Five electrons on a sphere

Five electrons move on a continuous sphere of radius R = 1 bohr. In units of R and ħ²/mR², and with angular momenta l, H = Σ½lᵢ² + ΣV over ten pairs, with V = 1/r along the chord r. E is the lowest level of symmetry ²D°.

Bounds are rounded outwards (lower ones down, upper ones up); a tiny safety margin can shift even round values. Gaps come from the printed numbers.

Shells l = 0, 1, 2, 3, … have energies 0, 1, 3, 6, … This symmetry first occurs in the configuration s²p³, and has 1, 5, 3, 2, 8, 12, 19, … multiplets at kinetic energies 3, 6, 7, 8, 9, 10, 11, … So r ≤ 2 gives E ≥ 3 + 10 × 0.5 = 8.

In Legendre polynomials 1/r = ΣPₖ and r = 4/3 − (4/5)P₁ − (4/21)P₂ − … By exchange symmetry and angular momentum J, that state and the first of some other symmetries have these numbers of pairs.
pair | J | ⟨1/r⟩ = ⟨P₀⟩ + ⟨P₁⟩ + … | ⟨r⟩ | ²D° | ²P° | ⁴S° | ²Dᵉ
s², symmetric | 0 | 1 | 4/3 | 1 | 1 | 1 | 0
sp, antisymmetric | 1 | 1 − 1/3 = 2/3 | 8/5 | 9/2 | 9/2 | 9/2 | 3
sp, symmetric | 1 | 1 + 1/3 = 4/3 | 16/15 | 3/2 | 3/2 | 3/2 | 1
p², antisymmetric | 1 | 1 + 0 − 1/5 = 4/5 | 48/35 | 3/2 | 3/2 | 3 | 3
p², symmetric | 0 | 1 + 0 + 2/5 = 7/5 | 44/35 | 0 | 2/3 | 0 | 1/3
p², symmetric | 2 | 1 + 0 + 1/25 = 26/25 | 232/175 | 3/2 | 5/6 | 0 | 8/3
For ²D°, first order is 3 + 1 × (1.0000 + 3.0000 + 2.0000 + 1.2000 + 1.5600), so E ≤ 11.761. Bazley's V ≥ Π(ΠV⁻¹Π)⁻¹Π, with Π projecting on this configuration, puts 1/⟨r⟩ for ⟨1/r⟩, giving 3 + 1 × (0.7500 + 2.8125 + 1.4063 + 1.0938 + 1.1315) ≈ 10.194, but the untouched levels start at 6, so only that much is proved.

Projecting V + c on all products under a kinetic cut leaves the others above cut − 10c. For example 1/(V + 0.8) ≈ 0.621 − 0.218P₁ − 0.108P₂ − 0.0637P₃ − … Against Rayleigh–Ritz there, relative to the Coulomb shift 8.34:
cut | multiplets | c | lower | upper | gap | time
8 | 9 | 0 | 8.000 | 11.527 | 42% | 70 ms
10 | 19 | 0 | 10.000 | 11.441 | 17% | 0.13 s
13 | 54 | 0.1 | 11.015 | 11.389 | 4.5% | 0.29 s
16 | 131 | 0.4 | 11.092 | 11.358 | 3.2% | 0.71 s
20 | 303 | 0.8 | 11.138 | 11.344 | 2.5% | 2.7 s
At the last cut c = 0 would give 11.101. Altogether 11.138 ≤ E ≤ 11.344. In the trial state's main configurations, the projected (and trial) state has weight 0.949 (0.926) in s²p³, 0.032 (0.041) in sp³d, 0.008 (0.010) in s²pd², 0.004 (0.007) in s²p²f and 0.003 (0.006) in p³d², and its pairs average P₁ ≈ −0.136 (−0.140), P₂ ≈ −0.045 (−0.052) and P₃ ≈ −0.003 (−0.007).

The same method encloses those other symmetries' lowest levels.
symmetry | first in | first order | lowest level | against E
²P° | s²p³ | 3 + 1 × (1.0000 + 3.0000 + 2.0000 + 1.2000 + 0.9333 + 0.8667) ≈ 12.000 | [11.21, 11.53] | order undecided
⁴S° | s²p³ | 3 + 1 × (1.0000 + 3.0000 + 2.0000 + 2.4000) ≈ 11.400 | [10.89, 11.09] | 0.048 to 0.454 below
²Dᵉ | sp⁴ | 4 + 1 × (2.0000 + 1.3333 + 2.4000 + 0.4667 + 2.7733) ≈ 12.973 | [12.13, 12.38] | 0.786 to 1.242 above